Handy–Bessis bounds for the double well cosh 4x − cosh 3x − 8 cosh 2x

A particle on the whole line has H = p² + V, with V = cosh 4x − cosh 3x − 8 cosh 2x and ħ = 2m = 1. Bound the lowest level, E₀.

Bounds, including derived ones, are rounded outwards (lower ones down, upper ones up). Widths and widening factors come from the printed numbers.

In z = eˣ the potential is 0.5z⁴ − 0.5z³ − 4z² − 4z⁻² − 0.5z⁻³ + 0.5z⁻⁴, and a prime is d/dx = z d/dz. The lowest state has no node, so μₜ = ∫zᵗψ dx are the moments of a positive measure. For a test function h, (H − E)h = R with
  R = −h″ + (0.5z⁴ − 0.5z³ − 4z² − 4z⁻² − 0.5z⁻³ + 0.5z⁻⁴ − E)h.
At E = E₀, ∫Rψ dx = 0. Taking h = zᵗ for any integer t gives
  0.5μₜ₊₄ − 0.5μₜ₊₃ − 4μₜ₊₂ − [t² + E]μₜ − 4μₜ₋₂ − 0.5μₜ₋₃ + 0.5μₜ₋₄ = 0
With μ₀ = 1 and μ₋ₜ = μₜ, in terms of E, μ₁, μ₂ and μ₃,
  μ₄ = E + 8μ₂ + μ₃
  μ₅ = E + 10μ₁ + 2Eμ₁ + 9μ₂ + 8μ₃
  μ₆ = 8 + 9E + 11μ₁ + 2Eμ₁ + 80μ₂ + 2Eμ₂ + 16μ₃
  μ₇ = 9 + 17E + 98μ₁ + 18Eμ₁ + 152μ₂ + 2Eμ₂ + 98μ₃ + 2Eμ₃
  μ₈ = 72 + 121E + 2E² + 187μ₁ + 34Eμ₁ + 1056μ₂ + 34Eμ₂ + 258μ₃ + 4Eμ₃

Their Hankel matrix must be positive, also when weighted by z. Where that fails, some h has R > 0, which the integral above forbids at E₀. At E = −10.7,
  h = z³ − 10z² + 34z − 45.9 + 34z⁻¹ − 10z⁻² + z⁻³
  h″ = 9z³ − 40z² + 34z + 34z⁻¹ − 40z⁻² + 9z⁻³
  R = 0.5z⁷ − 5.5z⁶ + 18z⁵ + 0.05z⁴ − 94.35z³ + 94.6z² + 195.3z − 412.13 + 195.3z⁻¹ + 94.6z⁻² − 94.35z⁻³ + 0.05z⁻⁴ + 18z⁻⁵ − 5.5z⁻⁶ + 0.5z⁻⁷
R is positive for z > 0, with minimum 0.44 at z ≈ 0.463 and 2.16. As h > 0 too, the local energy E + R/h exceeds E, and E₀ > −10.7 (Barta).
At E = −10,
  h = z⁵ − 30z⁴ + 360z³ − 2030z² + 5610z − 7536 + 5610z⁻¹ − 2030z⁻² + 360z⁻³ − 30z⁻⁴ + z⁻⁵
  h″ = 25z⁵ − 480z⁴ + 3240z³ − 8120z² + 5610z + 5610z⁻¹ − 8120z⁻² + 3240z⁻³ − 480z⁻⁴ + 25z⁻⁵
  R = 0.5z⁹ − 15.5z⁸ + 191z⁷ − 1075z⁶ + 2365z⁵ + 1727z⁴ − 15511z³ + 14263.5z² + 27820.5z − 59510 + 27820.5z⁻¹ + 14263.5z⁻² − 15511z⁻³ + 1727z⁻⁴ + 2365z⁻⁵ − 1075z⁻⁶ + 191z⁻⁷ − 15.5z⁻⁸ + 0.5z⁻⁹
R is positive for z > 0, with minimum 12 at z ≈ 0.453 and 2.21. Also h > 0, so E₀ > −10.
At E = −8.7,
  h = z⁴ − 15z³ + 85.6z² − 229z + 303 − 229z⁻¹ + 85.6z⁻² − 15z⁻³ + z⁻⁴
  h″ = 16z⁴ − 135z³ + 342.4z² − 229z − 229z⁻¹ + 342.4z⁻² − 135z⁻³ + 16z⁻⁴
  R = 0.5z⁸ − 8z⁷ + 46.3z⁶ − 97.3z⁵ − 83.7z⁴ + 654.5z³ − 656.38z² − 838.1z + 1967.3 − 838.1z⁻¹ − 656.38z⁻² + 654.5z⁻³ − 83.7z⁻⁴ − 97.3z⁻⁵ + 46.3z⁻⁶ − 8z⁻⁷ + 0.5z⁻⁸
R is positive for z > 0, with minimum 0.74 at z ≈ 0.700 and 1.43. Here h changes sign at z ≈ 0.258 and 3.88. Kept only where h < 0, so that hR < 0, the test function is a trial state of energy below E, so E₀ < −8.7.
At E = −9.24,
  h = z⁷ − 28z⁶ + 333z⁵ − 2192z⁴ + 8775z³ − 22403z² + 38149.2z − 45582.28 + 38149.2z⁻¹ − 22403z⁻² + 8775z⁻³ − 2192z⁻⁴ + 333z⁻⁵ − 28z⁻⁶ + z⁻⁷
  h″ = 49z⁷ − 1008z⁶ + 8325z⁵ − 35072z⁴ + 78975z³ − 89612z² + 38149.2z + 38149.2z⁻¹ − 89612z⁻² + 78975z⁻³ − 35072z⁻⁴ + 8325z⁻⁵ − 1008z⁻⁶ + 49z⁻⁷
  R = 0.5z¹¹ − 14.5z¹⁰ + 176.5z⁹ − 1150.5z⁸ + 4111.74z⁷ − 6071.72z⁶ − 10075.98z⁵ + 62675.68z⁴ − 109942.56z³ + 43248.8z² + 143504.108z − 252923.2672 + 143504.108z⁻¹ + 43248.8z⁻² − 109942.56z⁻³ + 62675.68z⁻⁴ − 10075.98z⁻⁵ − 6071.72z⁻⁶ + 4111.74z⁻⁷ − 1150.5z⁻⁸ + 176.5z⁻⁹ − 14.5z⁻¹⁰ + 0.5z⁻¹¹
R is positive for z > 0, with minimum 0.25 at z ≈ 0.584 and 1.71. Here h changes sign at z ≈ 0.217 and 4.61, so E₀ < −9.24.
The table has the best bounds found as more moments are used, each with an exactly checked h. Diagonalization guides the search for E. The interval's width is relative to the first excitation energy, E₁ − E₀ ≈ 2.30.

moments | matrix size | E₀ | width | seconds
z⁻⁴ to z⁴ | 5 | ≥ −14.2 | — | 0.03
z⁻⁵ to z⁵ | 6 | ≥ −14.2 | — | 0.04
z⁻⁶ to z⁶ | 7 | ≥ −13.2 | — | 0.04
z⁻⁷ to z⁷ | 8 | [−10.3, −6.4] | 1.7 | 0.05
z⁻⁸ to z⁸ | 9 | [−10.3, −8.88] | 0.62 | 0.06
z⁻¹⁰ to z¹⁰ | 11 | [−9.45, −8.88] | 0.25 | 0.08
z⁻¹² to z¹² | 13 | [−9.310, −9.253] | 0.025 | 0.1
z⁻¹⁴ to z¹⁴ | 15 | [−9.295, −9.2801] | 0.0065 | 0.2
z⁻¹⁶ to z¹⁶ | 17 | [−9.2829, −9.2807] | 9.6×10⁻⁴ | 0.2

With moments from z⁻¹² to z¹²: leaving out the matrix weighted by z widens the interval to [−9.54, −9.02], by a factor of 9.1.

Let E* be the lowest level for V = cosh 4x − 0.5 cosh 3x − 8 cosh 2x. With test functions h,
  R = −h″ + (0.5z⁴ − 0.25z³ − 4z² − 4z⁻² − 0.25z⁻³ + 0.5z⁻⁴ − E)h
  0.5μₜ₊₄ − 0.25μₜ₊₃ − 4μₜ₊₂ − [t² + E]μₜ − 4μₜ₋₂ − 0.25μₜ₋₃ + 0.5μₜ₋₄ = 0
  μ₄ = E + 8μ₂ + 0.5μ₃
  μ₅ = 0.5E + 10μ₁ + 2Eμ₁ + 4.5μ₂ + 7.25μ₃
  μ₆ = 8 + 8.25E + 5.5μ₁ + Eμ₁ + 73.25μ₂ + 2Eμ₂ + 7.625μ₃
At E = −7.85,
  h = z⁵ − 23z⁴ + 210z³ − 958z² + 2302z − 2962.4 + 2302z⁻¹ − 958z⁻² + 210z⁻³ − 23z⁻⁴ + z⁻⁵
  h″ = 25z⁵ − 368z⁴ + 1890z³ − 3832z² + 2302z + 2302z⁻¹ − 3832z⁻² + 1890z⁻³ − 368z⁻⁴ + 25z⁻⁵
  R = 0.5z⁹ − 11.75z⁸ + 106.75z⁷ − 439.5z⁶ + 533.35z⁵ + 1962.75z⁴ − 7561.9z³ + 7198.55z² + 6071.45z − 15718.84 + 6071.45z⁻¹ + 7198.55z⁻² − 7561.9z⁻³ + 1962.75z⁻⁴ + 533.35z⁻⁵ − 439.5z⁻⁶ + 106.75z⁻⁷ − 11.75z⁻⁸ + 0.5z⁻⁹
R is positive for z > 0, with minimum 1.5 at z ≈ 0.491 and 2.04. Also h > 0, so E* > −7.85.
At E = −7.4,
  h = z⁶ − 60z⁵ + 1400z⁴ − 13300z³ + 61470z² − 147120z + 188448 − 147120z⁻¹ + 61470z⁻² − 13300z⁻³ + 1400z⁻⁴ − 60z⁻⁵ + z⁻⁶
  h″ = 36z⁶ − 1500z⁵ + 22400z⁴ − 119700z³ + 245880z² − 147120z − 147120z⁻¹ + 245880z⁻² − 119700z⁻³ + 22400z⁻⁴ − 1500z⁻⁵ + 36z⁻⁶
  R = 0.5z¹⁰ − 30.25z⁹ + 711z⁸ − 6760z⁷ + 28431.4z⁶ − 34671.5z⁵ − 126920z⁴ + 489327.75z³ − 482863.5z² − 322285.5z + 910805.2 − 322285.5z⁻¹ − 482863.5z⁻² + 489327.75z⁻³ − 126920z⁻⁴ − 34671.5z⁻⁵ + 28431.4z⁻⁶ − 6760z⁻⁷ + 711z⁻⁸ − 30.25z⁻⁹ + 0.5z⁻¹⁰
R is positive for z > 0, with minimum 12 at z ≈ 0.699 and 1.43. Here h changes sign at z ≈ 0.259 and 3.86, so E* < −7.4.
Moments from z⁻¹⁶ to z¹⁶ put E* in [−7.60364, −7.60305], and E* − E₀ in [1.67706, 1.67985].